Conditions for an energy difference from 2-RDM bounds: 10 electrons in 7 orbitals of hydrogen peroxide with its O1–O2–H4 angle at 100°

Hydrogen peroxide (H₂O₂, SMILES OO, with its heavy atoms numbered from the left), with its O1–O2–H4 angle set to 100°. Bond lengths in Å: O1–O2 1.42; O2–H4 0.97. We keep 10 electrons in 7 localized RHF/cc-pVDZ orbitals, and freeze the other 8. Filled in the mean field: 1 = σ(O2–H4), 2 = sp(O1), 3 = σ(O1–O2), 4 = p(O2), 5 = p(O1). Empty: 6 = σ*(O1–O2), 7 = σ*(O2–H4).

H = Σ h_pq E_pq + ½ Σ (pq|rs)(E_pq E_rs − δ_qr E_ps), where E_pq = a_p†a_q + b_p†b_q, and a and b annihilate up and down electrons. Our bounds are for this finite model, defined by these rounded integrals, with h_pq = h_qp, (pq|rs) = (qp|rs) = (rs|pq) and all others zero. Repulsion integrals under 8 were replaced by their mean field. All energies are in millihartree.
h11 = −5422, h22 = −5446, h33 = −5909, h44 = −5014, h55 = −5097, h66 = −5209, h77 = −3815, h12 = −12, h13 = −348, h16 = 200, h17 = −727, h23 = −332, h26 = −256, h36 = −47, h37 = −21, h45 = −81
(11|11) = 876, (11|22) = 313, (11|33) = 522, (11|44) = 670, (11|55) = 312, (11|66) = 529, (11|77) = 709, (22|22) = 905, (22|33) = 546, (22|44) = 315, (22|55) = 736, (22|66) = 572, (22|77) = 284, (33|33) = 750, (33|44) = 571, (33|55) = 571, (33|66) = 704, (33|77) = 443, (44|44) = 791, (44|55) = 336, (44|66) = 580, (44|77) = 557, (55|55) = 791, (55|66) = 578, (55|77) = 282, (66|66) = 712, (66|77) = 451, (77|77) = 665
(13|13) = 29, (14|14) = 65, (16|16) = 31, (17|17) = 174, (23|23) = 37, (25|25) = 107, (26|26) = 56, (34|34) = 29, (35|35) = 29, (36|36) = 223, (37|37) = 15, (46|46) = 27, (47|47) = 26, (56|56) = 27, (67|67) = 17
(11|12) = −19, (11|13) = 16, (11|16) = −15, (11|17) = 103, (11|23) = 18, (11|26) = 45, (11|36) = −159, (11|37) = 17, (22|13) = 24, (22|16) = −24, (22|17) = 21, (22|23) = 11, (22|26) = −16, (22|36) = 189, (33|13) = 45, (33|16) = −39, (33|17) = 111, (33|23) = 44, (33|26) = 62, (44|12) = −10, (44|13) = 19, (44|16) = −12, (44|17) = 171, (44|23) = 10, (44|26) = 48, (44|36) = −181, (44|67) = 15, (55|13) = 19, (55|16) = −24, (55|17) = 32, (55|23) = 22, (55|36) = 182, (66|13) = 30, (66|16) = −28, (66|17) = 125, (66|23) = 26, (66|26) = 45, (77|12) = −14, (77|17) = 19, (77|23) = 13, (77|26) = 35, (77|36) = −123, (77|37) = 14
(13|16) = −28, (13|17) = 12, (13|37) = 14, (13|67) = −17, (14|34) = 16, (14|46) = −13, (14|47) = 32, (16|37) = −15, (16|67) = 19, (17|26) = 13, (17|36) = −70, (17|37) = −11, (23|26) = 42, (23|36) = 19, (25|34) = 9, (25|35) = 23, (25|56) = 19, (26|36) = −11, (34|35) = 10, (34|46) = −26, (35|56) = 26, (37|67) = −15

Let Δ be the energy of the lowest triplet with 10 electrons less that of the lowest singlet with 10, which is a spin gap within these orbitals. The difference of two lower bounds only estimates Δ. A rigorous window takes each lower bound against the other state's upper bound, so its width is the sum of the two gaps. Which conditions narrow it? The variational 2-RDM (two-electron reduced density matrix) lower bound, or bootstrap, is a semidefinite program. Its unknowns are the one- and two-body moments (expectation values), and it minimizes ⟨H⟩ under conditions that the true state meets. The moments that it finds, the minimizer, need not be those of any state. They can be taken real, and averaged over spin rotations and the changes of orbitals' signs that leave H unchanged. For an open shell, averaging over rotations makes the program smaller but the bound weaker. We start with the sum rules ⟨N⟩ = 10, ⟨E_pq N⟩ = 10⟨E_pq⟩ and ⟨S²⟩ = 0 for the singlet, or ⟨N⟩ = 10, ⟨E_pq N⟩ = 10⟨E_pq⟩ and ⟨S²⟩ = 2 for the triplet, and with ⟨O†O⟩ ≥ 0 for every O that removes two electrons (the P condition), adds two (Q) or moves one (G). At each step we try further conditions, going on to larger ones, up to a limit, if none gains much. We shortlist them by their results, and from that list keep for both states the cheapest that narrows the window at least three quarters as much as the best. Where a cost differs between the states we give the larger.

For orbital 1, say, n1 = E11, m1 = 2 − n1, q1 = n1 − 1, S1 is its spin, and z1, s1 and d1 project on zero, single and double occupation. Numbers are computed in floating point unless they are called proved. Proved bounds are rounded outwards. Unproved energies and gains can be off by 1 in their last digit, as we round them so that they add up. Working uses the printed numbers, an expectation value given without working uses the unrounded moments, and a 0 may be a small number rounded.

The upper bounds come from trial states. Their main configurations are given as the number of electrons in each orbital, with their weights rounded down.
With 10 electrons, the lowest singlet eigenvector is at −30745.529, with 2222200 96.4%, 2202220 2.0%, 0222202 0.64%, 1212211 0.26%, 2112220 0.15%, 2022220 0.09%.
With 10 electrons, the lowest triplet eigenvector is at −30528.373, with 2222110 49.8%, 2221210 44.8%, 2212120 1.3%, 2211220 1.3%, 1222111 0.38%, 0222112 0.36%.
They put Δ at 217.156.

Step 1. P, Q and G leave gaps of 2.119 and 16.466. So the difference of the two lower bounds has an error of −14.347, and the window on Δ has width 18.585.

We look at the singlet. We show a few of the moments, rounded, in units of 10⁻⁴. We mostly pick ones that differ a lot from the trial state's, or that a test below depends on.
moment | meaning | trial state | minimizer
d6 | σ*(O1–O2) doubly occupied | 252 | 265
m1n6 | holes in σ(O2–H4) times electrons in σ*(O1–O2) | 53 | 143
m3n7 | holes in σ(O1–O2) times electrons in σ*(O2–H4) | 43 | 84
n6n7 | electrons in σ*(O1–O2) times electrons in σ*(O2–H4) | 39 | 151
S1·S6 | spin correlation of σ(O2–H4) and σ*(O1–O2) | 7 | 14
E71² | a pair from σ(O2–H4) to σ*(O2–H4) | −1625 | −1708
E61E73 | electrons from σ(O2–H4) to σ*(O1–O2) and from σ(O1–O2) to σ*(O2–H4) | −74 | 108
Against the trial state, the minimizer changes the terms of H that move no electrons by +2.83. Among the others, it saves most on moving a pair from σ(O2–H4) to σ*(O2–H4) (−1.45), then two electrons from σ(O2–H4) and σ(O1–O2) to σ*(O1–O2) and σ*(O2–H4) (−1.15), then a pair from σ(O1–O2) to σ*(O1–O2) (−0.90).
With K = n6 + n7 electrons excited, ⟨K(K − 1)⟩/⟨K⟩ would be 1 for double excitations alone. It is 1.02 in the trial state and 1.33 in the minimizer, whose excitations come in larger bunches.

To find the numbered tests, we scan thousands of simple inequalities at the minimizer, and pick a few that it breaks, favouring short ones with a large estimated gain.

(1) The spin of σ(O2–H4) can couple to σ*(O1–O2) only while that holds one electron, and S1·S6 is −¾ in a singlet and ¼ in a triplet. So S1·S6 ≤ ¼ s6.
⟨¼ s6 − S1·S6⟩ = ¼(27) − 14 = −7.25, which is impossible. The trial state gives 1.

We look at the triplet. The unit is now 10⁻³.
moment | meaning | trial state | minimizer
q6 | excess electrons in σ*(O1–O2) | 26 | −129
s6 | σ*(O1–O2) singly occupied | 960 | 864
q6n7 | excess electrons in σ*(O1–O2) times electrons in σ*(O2–H4) | −5 | 61
E63² | a pair from σ(O1–O2) to σ*(O1–O2) | −2 | −71
E71² | a pair from σ(O2–H4) to σ*(O2–H4) | −165 | −214
Against the trial state, the minimizer changes the terms of H that move no electrons by −4.58. Among the others, it saves most on moving a pair from σ(O1–O2) to σ*(O1–O2) (−15.54), then a pair from σ(O2–H4) to σ*(O2–H4) (−8.56).

(2) An orbital that is empty or doubly occupied acts as a spin ½ (Anderson's pseudospin), which adding a pair flips. W = ¼[(n6 − 1)(n7 − 1) − (E67² + E76²)] is a product of the pseudospins of σ*(O1–O2) and σ*(O2–H4). It is ¼ or −¾ if neither is singly occupied, and otherwise 0. So W ≤ ¼(1 − s6).
⟨¼(1 − s6) − W⟩ = ⟨¼ + ¼ q6 − ¼ s6 − ¼ q6n7 + ½ E76²⟩ = 250 + ¼(−129) − ¼(864) − ¼(61) + ½(1) = −13, which is impossible. The trial state gives 17.3. Mixing in 13/30.3 ≈ 43% of the trial state would repair it, so alone it can close at most that much of the gap.

(3) An odd number of electrons in σ(O1–O2) and σ*(O2–H4) leaves a net spin. With Y = m3 − 2 q6 + n7 − 1 and T = S3 − S7, Y + 2Tz is odd, so its square is at least 1, and averaging over rotations gives 3Y² + 4T² ≥ 3.
⟨Y²⟩ = ⟨5 − m3 + 4 q6 − n7 + 2 z3 − 4 s6 + 2 d7 − 4 m3q6 + 2 m3n7 − 4 q6n7⟩ = 5000 − 45 + 4(−129) − 108 + 2(10) − 4(864) + 2(14) − 4(40) + 2(44) − 4(61) = 607
⟨T²⟩ = ⟨¾ s3 + ¾ s7 − 2 S3·S7⟩ = ¾(26) + ¾(79) − 2(9) ≈ 61
⟨3Y² + 4T² − 3⟩ = 3(607) + 4(61) − 3000 = −935, which is impossible. The trial state gives 531.

Erdahl's T1 condition is ⟨O†O + OO†⟩ ≥ 0 for any sum O of products of three annihilators. The three-body terms cancel. T2 is like T1, but for products of a creator followed by two annihilators. Braces limit O to some orbitals. Three sets in braces give the orbitals for each of O's three factors. Doublet or quartet limits O to that spin. We can ask that a few orbitals have a positive reduced density matrix, with only the electron numbers and spins that the other orbitals can complete. Its higher moments are new unknowns, shared with any other condition on those orbitals.
A condition's cost is its number of Lagrange multipliers: one for an equation or inequality, and r(r + 1)/2 for each spin block with r rows, which makes 3724 for P, Q and G. Its gain is the rise in the bound when we add it and solve again.
To search for good orbitals for a type of condition, we estimate the gains of many choices for one state, solve with up to three of the most promising, and list the best for that state. Other candidates may just take the orbitals of a numbered test. In all we solve with 18 conditions, and list 10.
condition | cost | singlet's gain | triplet's gain | error | width
(1) alone | 1 | 0.059 | 0.000 | −14.406 | 18.526
(2) alone | 1 | 0.000 | 1.489 | −12.858 | 17.096
T2 on {6,7} | 39 | 0.000 | 2.589 | −11.758 | 15.996
(1) for every choice of orbitals | 42 | 0.094 | 1.007 | −13.434 | 17.484
density matrix of {3,6,7} | 91 | 0.099 | 9.027 | −5.419 | 9.459
T2 on {6,7}†{1,6,7}{1,6,7} | 192 | 0.075 | 3.548 | −10.874 | 14.962
(3) for every choice of orbitals | 210 | 0.000 | 3.011 | −11.336 | 15.574
T1 on {1,3,6,7} | 220 | 0.275 | 2.575 | −12.047 | 15.735
T1 on {1,4,5,7} | 220 | 0.020 | 2.771 | −11.596 | 15.794
doublet T1 on {4,5}{6,7}{1,3,6,7} | 300 | 0.002 | 4.029 | −10.320 | 14.554
We keep the density matrix of {3,6,7}, and the gaps become 2.020 and 7.439.

Step 2. The triplet has the larger gap. The unit is now 10⁻⁴.
moment | meaning | trial state | minimizer
n7 | electrons in σ*(O2–H4) | 295 | 454
q6 | excess electrons in σ*(O1–O2) | 258 | 85
z1 | σ(O2–H4) empty | 69 | 95
S1·S6 | spin correlation of σ(O2–H4) and σ*(O1–O2) | 6 | 47
E71² | a pair from σ(O2–H4) to σ*(O2–H4) | −1646 | −1920

The negative eigenvalues of the whole T1 matrix, over spin orbitals, add up to −186 in those units, with most weight on products of the orbitals 167 (25%), 177 (22%), 157 (10%) and 147 (10%). Those of T2 add up to −2184, led by 6†17 (7%), 1†16 (5%), 1†17 (4%) and 5†37 (4%).

(4) The spin of σ*(O1–O2) can couple to σ(O2–H4) only while that holds one electron. So S1·S6 ≤ ¼ s1.
⟨¼ s1 − S1·S6⟩ = ¼(90) − 47 = −24.5, which is impossible. The trial state gives 12.8.

(5) X = m2 + m3 − q6, or 5 less the electrons in sp(O1), σ(O1–O2) and σ*(O1–O2), takes integer values, so X² ≥ X.
⟨X⟩ = ⟨m2 + m3 − q6⟩ = 43 + 297 − 85 = 255
⟨X²⟩ = ⟨1 + m2 + m3 + 2 z2 + 2 z3 − s6 + 2 m2m3 − 2 m2q6 − 2 m3q6⟩ = 10000 + 43 + 297 + 2(1) + 2(19) − 9624 + 2(2) − 2(36) − 2(233) = 222
⟨½X(X − 1)⟩ = ½(222) − ½(255) = −16.5, which is impossible. The trial state gives 9.9. So alone it can close at most 16.5/26.4 ≈ 62% of the gap.

We solve with 22 conditions, and list 10. From a long list like this one we also drop some at random, but never the best of all for that state.
condition | cost | singlet's gain | triplet's gain | error | width
(5) alone | 1 | 0.000 | 0.067 | −5.352 | 9.392
density matrix of {1,6} | 15 | 0.027 | 0.240 | −5.206 | 9.192
(5) for every choice of orbitals | 35 | 0.000 | 0.067 | −5.352 | 9.392
T2 on {1,6} | 39 | 0.000 | 0.108 | −5.311 | 9.351
(4) for every choice of orbitals | 42 | 0.029 | 0.202 | −5.246 | 9.228
doublet T1 on {1,7}{1,3,7}{1,6,7} | 105 | 0.165 | 0.196 | −5.388 | 9.098
T1 on {1,3,6,7} | 220 | 0.255 | 0.354 | −5.320 | 8.850
density matrix of {1,3,6,7} | 507 | 1.727 | 3.928 | −3.218 | 3.804
quartet T2 on {1,3,6,7}†{1,3,6,7}{2,3,6,7} | 820 | 1.464 | 0.033 | −6.850 | 7.962
T1 on {1,3,4,6,7} | 875 | 0.506 | 0.829 | −5.096 | 8.124
We keep the density matrix of {1,3,6,7}, and the gaps become 0.293 and 3.511.

Step 3. The triplet has the larger gap.
moment | meaning | trial state | minimizer
n7 | electrons in σ*(O2–H4) | 295 | 427
q6 | excess electrons in σ*(O1–O2) | 258 | 129
S3·S6 | spin correlation of σ(O1–O2) and σ*(O1–O2) | −2 | −31
E74² | a pair from p(O2) to σ*(O2–H4) | −178 | −647
E71E63 | electrons from σ(O2–H4) to σ*(O2–H4) and from σ(O1–O2) to σ*(O1–O2) | 460 | 575

We solve with 14 conditions, and list 7.
condition | cost | singlet's gain | triplet's gain | error | width
T1 on {1,3,4,7} | 220 | 0.000 | 0.090 | −3.128 | 3.714
T2 on {4,5}†{1,3,6,7}{1,3,6,7} | 606 | 0.000 | 0.932 | −2.286 | 2.872
doublet T1 on {1,4}{3,4,7}{1,3,5,6,7} | 820 | 0.000 | 0.293 | −2.925 | 3.511
T1 on {1,3,4,6,7} | 875 | 0.001 | 0.211 | −3.008 | 3.592
T1 on {1,7}{3,4,7}{1,3,4,5,6} | 925 | 0.002 | 0.315 | −2.905 | 3.487
density matrices of {1,3,5,6} and {1,4,5,7} | 1014 | 0.020 | 2.092 | −1.146 | 1.692
quartet T2 on {1,2,3,4,6,7}†{1,3,6,7}{2,3,6,7} | 1830 | 0.096 | 0.008 | −3.306 | 3.700
We keep the density matrices of {1,3,5,6} and {1,4,5,7}, and the gaps become 0.273 and 1.419.

T2′ extends T2 by letting each of its two squares add its own single annihilators, on any of the same orbitals, to O.
For comparison, P, Q and G would leave 1.152 and 10.097 with all of T1 at a cost of 6958, or 0.015 and 3.176 with all of T2′ at a cost of 74781.

For the member of the multiplet with Sz = S, which S₊ annihilates, instead of the average over rotations, P, Q and G alone would cost 10675 and leave an energy gap of 0.979 for the triplet.

For the conditions that we kept, the Lagrange multipliers write H as a constant plus terms with nonnegative expectation values (a sum-of-squares certificate, too long to print). Rounding them and the trial states, checking in exact arithmetic and rounding the result outwards proves −30745.802 ≤ E(singlet) ≤ −30745.528 and −30529.792 ≤ E(triplet) ≤ −30528.372.
So 215.736 ≤ Δ ≤ 217.430.